¹¹⁴I in the d5/2–g7/2 shell model with a surface delta force, spin 0

¹¹⁴I is modelled as three protons and eleven neutrons outside an inert ¹⁰⁰Sn core, in the finite basis of the orbits 1d5/2 and 0g7/2 at ε = 0 and 0.2 MeV. They interact only through the surface delta force −4πA δ(Ω₁₂), with all radial integrals set to 1 and A = 0.15 MeV. Bound E, the lowest of the 231 levels with spin I = 0.

Bounds are rounded outwards (lower ones down, upper ones up). Gaps come from the printed numbers, and each set of other percentages is rounded to sum to 100%, counting any unlisted rest.

Diagonal elements of the interaction V, in MeV:
d5/2–d5/2, J = 0…5: −0.45, −0.24, −0.10, −0.14, −0.04, −0.21
d5/2–g7/2, J = 1…6: −0.77, −0.28, −0.19, −0.19, −0.08, −0.24 (T = 0) and 0, −0.03, 0, −0.08, 0, −0.21 (T = 1)
g7/2–g7/2, J = 0…7: −0.60, −0.31, −0.14, −0.15, −0.07, −0.14, −0.03, −0.24
Between J = 0 pairs in d5/2, g7/2, V ≈ [−0.45, −0.52; −0.52, −0.60].

Average over all determinants of protons (d5/2)³, neutrons (d5/2)⁶ (g7/2)⁵. Pair counts times means of the unrounded V, isospin 0 then 1, are 10.5·(−0.193) + 25.5·(−0.090) for d5/2–d5/2, 7.5·(−0.225) + 37.5·(−0.075) for d5/2–g7/2 and 10·(−0.086) for g7/2–g7/2. With Σε = 1, this centroid, taken without regard to spin, is −8.68.

H is the sum over 91 pairs of V + (ε₁ + ε₂)/13, whose lowest eigenvalues, with their (J, T), are at least −1.033 (0, 1), −1.033 (1, 0), −0.270 (1, 0), −0.265 (2, 0) and −0.264 (2, 1). So E ≥ 91·(−1.033) ≥ −94.01. By Yang's bound one pair state holds at most 14·16/(2·28) = 4 pairs, so filling the multiplets gives E ≥ 12·(−1.033) + 12·(−1.033) + 12·(−0.270) + 20·(−0.265) + 35·(−0.264) ≥ −42.58.

Minimizing ⟨H⟩ over two-body density matrices that obey necessary conditions gives a lower bound. Coupled to good angular momentum, the matrix has 43 entries, with ⟨I²⟩ = 0 and ⟨T²⟩ ≥ 20. D, Q and G require ⟨O†O⟩ ≥ 0 for O = aa, a†a† and a†a, and T1 and T2 require ⟨O†O + OO†⟩ ≥ 0 for a†a†a† and a†a†a, in blocks labelled by the rank and isospin of O. Where a row's optimum clearly violates a block not yet imposed, one is named. The last row gives up isospin averaging, to fix exactly Z = 3 valence protons.
conditions | blocks, largest size | E ≥ | gap | violated eigenvalue | time
D | 14, 3 | −56.60 | 3138% | G(1, 0): −4.5 | 20 ms
DQ | 28, 3 | −56.60 | 3138% | G(1, 0): −4.5 | 50 ms
DG | 30, 4 | −13.18 | 204% | Q(3, 0): −0.023 | 80 ms
DQG | 44, 4 | −13.17 | 203% | T2(7/2, 1/2): −0.36 | 90 ms
+T1 | 63, 17 | −12.75 | 175% | T2(5/2, 1/2): −0.15 | 0.2 s
+T2 | 84, 49 | −11.64 | 100% | – | 1 s
+sharp Z | 88, 97 | −11.12 | 65% | – | 17 s
From above, diagonalization (11,076 states, 7 s) gives −10.16. So −11.12 ≤ E ≤ −10.16 MeV, with the lower bound from the +sharp Z row, whose own certificate isn't printed. Gaps to that upper bound are shares of 1.48 MeV, the trial state's gain below the centroid.

In the trial state, the DQG certificate's squares make up its gap of 3.01 MeV (G 90%, Q 7%, D 3%). Of its 16 G blocks, these matter most. Listed, from unrounded values, are the lowest eigenvalue at the DQ optimum, the MeV lost if the block is dropped, its squares' value in the trial state, and the main transitions in its leading square (where that is well determined).
block | eigenvalue | loss | value | transitions
(1, 0) | −4.55 | 7.3 | 0.24 | –
(3, 0) | −3.92 | 5.1 | 0.14 | 45% g7/2→g7/2, 30% d5/2→d5/2, 16% g7/2→d5/2
(5, 0) | −3.88 | 3.8 | 0.40 | 39% g7/2→d5/2, 26% g7/2→g7/2, 23% d5/2→g7/2
(1, 1) | −2.24 | 1.6 | 1.57 | 34% g7/2→d5/2, 31% d5/2→g7/2, 25% g7/2→g7/2
(2, 0) | −3.67 | 0.11 | 0.05 | 76% g7/2→d5/2, 23% d5/2→g7/2
(3, 1) | −1.02 | 0.028 | 0.14 | 47% g7/2→g7/2, 25% g7/2→d5/2, 24% d5/2→g7/2
(2, 1) | −0.89 | 0.026 | 0.09 | 54% g7/2→d5/2, 46% d5/2→g7/2
(4, 1) | −0.63 | 0.010 | 0.06 | 37% g7/2→g7/2, 22% d5/2→d5/2, 21% g7/2→d5/2

The orbits' occupations (uncertified), and the number of pairs in the fullest J = 0 isotriplet:
optimum | d5/2 | g7/2 | pairs
DQ | 6.00 | 8.00 | 46.00
DQG | 6.08 | 7.92 | 1.10
+T1 | 6.69 | 7.31 | 3.22
+T2 | 6.82 | 7.18 | 2.48
diagonalization | 6.85 | 7.15 | 2.36

The lowest level of each of these spins, with the same H, has these two lower bounds and upper bound:
I | DQG | +T2, proton number fixed exactly | E ≤
0 | −13.17 | −11.12 | −10.16
1 | −13.16 | −11.11 | −10.23
2 | −13.14 | −11.08 | −10.19
3 | −13.11 | −11.04 | −10.22
4 | −13.08 | −10.99 | −10.19
5 | −13.03 | −10.92 | −10.24
6 | −12.97 | −10.83 | −10.17
These figures can't order I = 0, 1, 2, 3, 4 or 6 against I = 5.